Onsager's lower bound for Cn²⁺

The copernicium ion Cn²⁺ has 110 electrons and a fixed nucleus, with H = Σᵢ(−½∇ᵢ² − 112/rᵢ) + W (continuum, nonrelativistic, atomic units), where W sums 1/rᵢⱼ over 5995 pairs. Bound its lowest energy E by replacing W with a one-electron potential.

Bounds are rounded outwards (lower ones down, upper ones up). Gaps and percentages come from the printed numbers.

The Hartree–Fock determinant [Rn] 5f¹⁴ 6d¹⁰ ¹S gives E ≤ −40937. Its repulsion, 15110, is a spherical Hartree energy of 15705 less X = 595 for exchange and self-interaction. Dropping W leaves hydrogenic shells with 2, 8, 18, 32 and 50 electrons, so E ≥ −112²(2/2 + 8/8 + 18/18 + 32/32 + 50/50) = −62720.

Smear each electron into a unit cloud ∝ exp(−|x − xᵢ|²/s²). By Newton's theorem two clouds repel by at most 1/rᵢⱼ, and the 110 clouds minus any screening charge σ have positive Coulomb energy, a square that we drop. If σ is a sum of Gaussians with charges q and radii a,

W ≥ Σᵢu(rᵢ) − D,  u(r) = Σq erf(r/√(a² + s²))/r − 1/(√(2π)s),  D = ΣΣqq′/√(π(a² + a′²)).

The electrons are now independent, so E is at least the sum of the 110 lowest levels of −½∇² − 112/r + u, less D. One Gaussian, with q = 80.5, a = 0.19 and s = 0.05, makes u = 80.5 erf(r/√0.0386)/r − 1/(0.05√(2π)) and D = 80.5²/(0.19√(2π)) ≤ 13606.56. Sturm counts bound the levels from below, per electron: 1s² −5818.61, 2s² −1126.58, 2p⁶ −1122.96, 3s² −301.35, 3p⁶ −294.62, 3d¹⁰ −280.41, 4s² −92.37, 4p⁶ −86.24, 4d¹⁰ −73.00, 4f¹⁴ −50.09, 5s² −48.59, 5p⁶ −46.03, 5d¹⁰ −40.96, 5f¹⁴ −33.54, 6s² −32.33, 6p⁶ −31.07, 6d¹⁰ −28.59, so E ≥ −29725.60 − 13606.56 ≥ −43333.

Mean radii run from 0.013 to 1.6, so let each electron take, at each r, the allowed s that makes u largest. Each row refits the parameters (the first four rows start from the later ones), and its gap is measured from −40937.

Gaussians in σ | total charge | allowed widths | E ≥ | gap | gap/X | seconds
1 | 80.5 | 0.05 | −43333 | 2396 | 4.03 | 0.6
6 | 109.57 | 0.039 | −42291 | 1354 | 2.28 | 0.7
6 | 109.64 | 0.023, 0.086 | −41788 | 851 | 1.43 | 1
6 | 109.7 | 0.017, 0.046, 0.15 | −41650 | 713 | 1.20 | 1
1 | 79.4 | all | −42906 | 1969 | 3.31 | 0.6
2 | 98.6 | all | −41737 | 800 | 1.34 | 0.5
3 | 105.5 | all | −41551 | 614 | 1.03 | 1
4 | 107.5 | all | −41525 | 588 | 0.988 | 2
5 | 109.9 | all | −41518 | 581 | 0.976 | 2
6 | 110.3 | all | −41517 | 580 | 0.975 | 2

Of the first row's gap, more Gaussians alone remove 43%, free widths alone 18%, and both 76%.

With the single width 0.039, (q, a) = (0.67, 0.034), (3.7, 0.046), (13, 0.075), (33.4, 0.18), (36.7, 0.48), (22.1, 1.2) gives D ≤ 14899.82 and, per electron, the lower bounds 1s² −5717.74, 2s² −1058.13, 2p⁶ −1045.86, 3s² −287.56, 3p⁶ −276.41, 3d¹⁰ −251.22, 4s² −86.86, 4p⁶ −80.69, 4d¹⁰ −67.73, 4f¹⁴ −48.05, 5s² −28.54, 5p⁶ −25.76, 5d¹⁰ −20.35, 5f¹⁴ −13.25, 6s² −13.21, 6p⁶ −12.30, 6d¹⁰ −10.89, so E ≥ −27390.30 − 14899.82 ≥ −42291.

The last row's (q, a) = (1.5, 0.012), (4.9, 0.033), (13.6, 0.079), (31.8, 0.19), (36.9, 0.48), (21.6, 1.2) gives D ≤ 15700.19 (the unrounded sum of self-energies near 74.8, 290, 934, 2123, 1132, 155 and cross terms near 236, 288, 283, 130, 30.5, 878, 912, 424, 99.5, 2372, 1164, 276, 2565, 638, 696). At a few radii, with one term for each Gaussian and the smeared electron's self-energy last, adding the terms as rounded:

r | best s | u(r) | screened charge 112 − ru
0.01 | 0.0095 | 97 + 157 + 192 + 188 + 87 + 20 − 42 = 699 | 105.0
0.03 | 0.015 | 49 + 124 + 182 + 187 + 87 + 20 − 27 = 622 | 93.3
0.1 | 0.033 | 15.0 + 48.9 + 122.6 + 170.7 + 85.3 + 20.3 − 12.1 = 450.7 | 66.9
0.3 | 0.081 | 5.0 + 16.3 + 45.3 + 101.8 + 75.8 + 19.9 − 4.9 = 259.2 | 34.2
1 | 0.29 | 1.50 + 4.90 + 13.60 + 31.80 + 36.47 + 16.16 − 1.38 = 103.05 | 9.0
3 | 1.1 | 0.50 + 1.63 + 4.53 + 10.60 + 12.29 + 7.13 − 0.36 = 36.32 | 3.0

Its lowest levels, beside those of the bare nucleus:

subshell | electrons | −112²/2n² | level ≥ | running sum
1s | 2 | −6272 | −5587.77 | −11175.54
2s | 2 | −1568 | −1014.83 | −13205.20
2p | 6 | −1568 | −990.20 | −19146.40
3s | 2 | −697 | −275.93 | −19698.26
3p | 6 | −697 | −262.90 | −21275.66
3d | 10 | −697 | −237.94 | −23655.06
4s | 2 | −392 | −78.99 | −23813.04
4p | 6 | −392 | −72.47 | −24247.86
4d | 10 | −392 | −60.02 | −24848.06
4f | 14 | −392 | −42.45 | −25442.36
5s | 2 | −251 | −20.20 | −25482.76
5p | 6 | −251 | −17.30 | −25586.56
5d | 10 | −251 | −11.96 | −25706.16
5f | 14 | −251 | −5.04 | −25776.72
6s | 2 | −174 | −4.01 | −25784.74
6p | 6 | −174 | −3.01 | −25802.80
6d | 10 | −174 | −1.39 | −25816.70

So E ≥ −25816.70 − 15700.19 ≥ −41517, and the gap of 580 is 1.4% of the upper bound's size and 3.8% of the repulsion. Deleting each Gaussian in turn, without refitting, costs 68, 369, 1552, 3744, 1767 and 176.

Evaluating each step in the determinant splits the gap (uncertified):

source | first row | last row
smearing | 883 | 250
square: clouds about their mean | 514 | 324
square: that mean minus σ | 849 | 3
the rest: orbital relaxation, mesh and rounding | 150 | 3

The hole energy, u minus the potential of σ, stands in for exchange. Per electron:

orbital | ⟨r⟩ | s there | exchange | hole energy | ratio
1s | 0.013 | 0.010 | −39.7 | −61.3 | 1.5
2s | 0.056 | 0.022 | −16.9 | −29.3 | 1.7
2p | 0.047 | 0.020 | −16.9 | −32.5 | 1.9
3s | 0.14 | 0.043 | −8.99 | −16.2 | 1.8
3p | 0.13 | 0.040 | −8.87 | −17.1 | 1.9
3d | 0.11 | 0.035 | −8.76 | −18.1 | 2.1
4s | 0.28 | 0.075 | −4.96 | −9.11 | 1.8
4p | 0.28 | 0.075 | −4.81 | −9.31 | 1.9
4d | 0.27 | 0.073 | −4.56 | −9.47 | 2.1
4f | 0.25 | 0.068 | −4.22 | −9.61 | 2.3
5s | 0.55 | 0.15 | −2.63 | −4.86 | 1.8
5p | 0.57 | 0.15 | −2.48 | −4.79 | 1.9
5d | 0.60 | 0.16 | −2.18 | −4.56 | 2.1
5f | 0.68 | 0.18 | −1.65 | −3.97 | 2.4
6s | 1.2 | 0.36 | −1.03 | −2.09 | 2.0
6p | 1.3 | 0.40 | −0.906 | −1.91 | 2.1
6d | 1.6 | 0.50 | −0.608 | −1.46 | 2.4

Summed over the determinant's electrons, hole energies overshoot exchange by 43, 118, 157, 160, 75 and 17 in shells n = 1, 2, 3, 4, 5 and 6. The gap is 457 times the 6d orbital's binding energy, 1.27, far too coarse for ionization energies.